A lower bound worked in full for the methylperoxy radical (CH₃OO), (3e, 3o)

The model geometry is Cs, with these bond lengths in Å: O1–O2 1.29; C–O2 1.43; C–H1 1.09; C–H2, C–H3 1.09. Angles: O1–O2–C 112°, H1–C–O2 106°, H2–C–O2 109°. Dihedrals: H2–C–O2–O1 −60°, H1–C–O2–O1 180°. H is the Coulomb Hamiltonian of 3 electrons in the 3 natural orbitals of a ²A″ CASSCF/cc-pVDZ solution, with 11 inner orbitals (9 a′, 2 a″) kept full.

Orbitals (Cs labels; main atomic weights):
1 (a′): σ(C–O2); O2 2p 60%, C 2p 28%
2 (a″): π*(O1–O2); O1 2p 86%, O2 2p 14%
3 (a′): σ*(C–O2); C 2p 44%, O2 2p 23%

With E_pq = Σ_σ a†_pσ a_qσ, and leaving out the constant energy of the nuclei and inner orbitals, H = Σ h_pq E_pq + ½ Σ (pq|rs)(E_pq E_rs − δ_qr E_ps). The integrals below, rounded to whole millihartrees (mEh), define this finite model, whose lower bounds say nothing about the continuum. Those not related to them by permutation symmetry are zero.
h₁₁ = −1909, h₂₂ = −1293, h₃₃ = −941, h₁₃ = −191
(11|11) = 756, (22|22) = 722, (33|33) = 778, (11|22) = 374, (11|33) = 738, (22|33) = 352
(12|12) = 7, (13|13) = 210, (23|23) = 5
(11|13) = 112, (12|23) = 5, (13|22) = 76, (13|33) = 74

Enclose its lowest doublet energy E by a trial state and a certificate short enough to check.

Energy bounds are rounded outwards (lower ones down, upper ones up), and floors on eigenvalues and the certificate's constant are rounded down. Gaps come from the printed energies.

The determinant Φ with occupations |210⟩ has E₀ = 2h₁₁ + h₂₂ + (11|11) + 2(11|22) − (12|12) = −3614. These orthogonal functions have its spin:
E₃₁²Φ/2, with coupling to Φ (13|13) = 210, lies −2h₁₁ + 2h₃₃ − (11|11) + (33|33) − 2(11|22) + 2(22|33) + (12|12) − (23|23) = 1916 above it
On Φ and these, H − E₀ has the lower triangle [0; 210, 1916]. The coefficients 1, −0.11 give E ≤ −3614 − 23.0164/1.0121 ≤ −3636.74. Full CI, which is numerically exact, gives E ≤ −3636.808, so the correlation energy E₀ − E is 22.808 mEh.

On 3 electrons, H is a sum over pairs of K = (h + h′)/2 + v, where h and h′ act on the pair's two electrons and v is their repulsion. A doublet has on average 1.5 singlet and 1.5 triplet pairs. Each costs at least K's lowest eigenvalue for its spin (the D condition). The normalized pair 11 has 2×(−1909)/2 + 756 = −1153.0, and 12 has (−1909 − 1293)/2 + 374 ± 7. Here are K's blocks, as rounded lower triangles, each with a floor on its eigenvalues that was proved by exact elimination.
Singlet 11, 13, 22, 33: [−1153.0; 23.3, −477.0; 7.0, 7.1, −571.0; 210.0, −30.4, 5.0, −163.0] ≥ −1197.0
Singlet 12, 23: [−1220.0; −14.5, −760.0] ≥ −1220.5
Triplet 12, 23: [−1234.0; 24.5, −770.0] ≥ −1235.3
Triplet 13: −897.0
So E ≥ −1.5×1220.5 − 1.5×1235.3 = −3683.7, a gap of 206% of the correlation energy.

Holes give the Q condition. The full shell has the Fock elements F₁₁ = −1909 + 756 + 2×374 − 7 + 2×738 − 210 = 854, F₂₂ = −1293 + 722 + 2×374 − 7 + 2×352 − 5 = 869, F₃₃ = −941 + 778 + 2×738 − 210 + 2×352 − 5 = 1802 and F₁₃ = 142, and the energy tr(h + F) = −618. Its 3 holes have −F for h and the same repulsion, and form 1.5 singlet and 1.5 triplet pairs.
Singlet 11, 13, 22, 33: [−98.0; 58.0, −380.0; 7.0, 7.1, −147.0; 210.0, 4.2, 5.0, −1024.0] ≥ −1069.6
Singlet 12, 23: [−480.5; 10.0, −978.5] ≥ −978.8
Triplet 12: −494.5
Triplet 13: −800.0
Triplet 23: −988.5
So E ≥ −618 − 1.5×1069.6 − 1.5×988.5 ≥ −3705.2, a gap of 300%.

Subtracting squares first does better. Let γ_pq = ⟨E_pq⟩ and Γ_pq,rs = Σ_στ ⟨a†_pσ a†_qτ a_sτ a_rσ⟩ = Γ_qp,sr = Γ_rs,pq in a real state, so that ⟨H⟩ = Σ h_pq γ_pq + ½ Σ (pr|qs) Γ_pq,rs. ‖B‖² is ⟨B†B⟩ summed over any spin components, P†_pq = a†_p↑a†_q↓ + a†_q↑a†_p↓ (one term if p = q), and σ_pq = a†_p σ a_q with Pauli's matrices.
s₁ = ‖P†₁₁ + 0.3P†₁₃ + 0.11P†₃₃‖² = 1.1921 − 1.09γ₁₁ − 0.1021γ₃₃ − 0.666γ₁₃ + 0.5Γ₁₁,₁₁ + 0.09Γ₁₃,₁₃ + 0.09Γ₁₃,₃₁ + 0.00605Γ₃₃,₃₃ + 0.6Γ₁₁,₁₃ + 0.11Γ₁₁,₃₃ + 0.066Γ₁₃,₃₃
s₂ = ‖σ₁₃ − 0.11σ₃₁ − 0.01σ₂₂‖² = 0.0363γ₁₁ + 0.0003γ₂₂ + 3γ₃₃ − 2.0242Γ₁₃,₁₃ − 1.0121Γ₁₃,₃₁ − 0.0003Γ₂₂,₂₂ + 0.66Γ₁₁,₃₃ + 0.0356Γ₁₂,₂₃ + 0.0178Γ₁₂,₃₂

In ⟨H⟩ − 132.3s₁ − 264.9s₂, these coefficients change:
constant: −1.1921×132.3 ≥ −157.72
γ₁₁: −1909 + 1.09×132.3 − 0.0363×264.9 ≈ −1774.41
γ₂₂: −1293 − 0.0003×264.9 ≈ −1293.08
γ₃₃: −941 + 0.1021×132.3 − 3×264.9 ≈ −1722.19
γ₁₃: −382 + 0.666×132.3 ≈ −293.89
Γ₁₁,₁₁: 378 − 0.5×132.3 = 311.85
Γ₁₃,₁₃: 738 − 0.09×132.3 + 2.0242×264.9 ≈ 1262.3
Γ₁₃,₃₁: 210 − 0.09×132.3 + 1.0121×264.9 ≈ 466.2
Γ₂₂,₂₂: 361 + 0.0003×264.9 ≈ 361.08
Γ₃₃,₃₃: 389 − 0.00605×132.3 ≈ 388.2
Γ₁₁,₁₃: 224 − 0.6×132.3 = 144.62
Γ₁₁,₃₃: 210 − 0.11×132.3 − 0.66×264.9 ≈ 20.61
Γ₁₂,₂₃: 10 − 0.0356×264.9 ≈ 0.57
Γ₁₂,₃₂: 152 − 0.0178×264.9 ≈ 147.28
Γ₁₃,₃₃: 148 − 0.066×132.3 ≈ 139.27
Sharing each, unrounded, among its equal moments gives new integrals, and a new K.
Singlet 11, 13, 22, 33: [−1150.71; −1.64, −19.80; 7.00, 7.07, −570.92; 20.61, −5.43, 5.00, −945.79] ≥ −1152.84
Singlet 12, 23: [−1152.74; 0.46, −1150.64] ≥ −1152.84
Triplet 12, 23: [−1166.74; 0.11, −1160.64] ≥ −1166.75
Triplet 13: at least −952.20
So E ≥ −157.72 − 1.5×1152.84 − 1.5×1166.75 ≥ −3637.11, a gap of 1.3%, and with the short trial state −3637.11 ≤ E ≤ −3636.74.

What each square buys, with the weights optimized afresh each time:
square | E ≥ with those up to it | E ≥ with all but it
s₁ | −3656.2 | −3683.7
s₂ | −3637.1 | −3656.2

A semidefinite program over all squares of aa, a†a† and a†a (DQG) certifies −3636.824 (a gap of 0.070%, in 0.02 s). Adding T1 and T2′, the sums of two squares of cubic operators whose three-electron terms cancel, gives −3636.809 (exact but for rounding).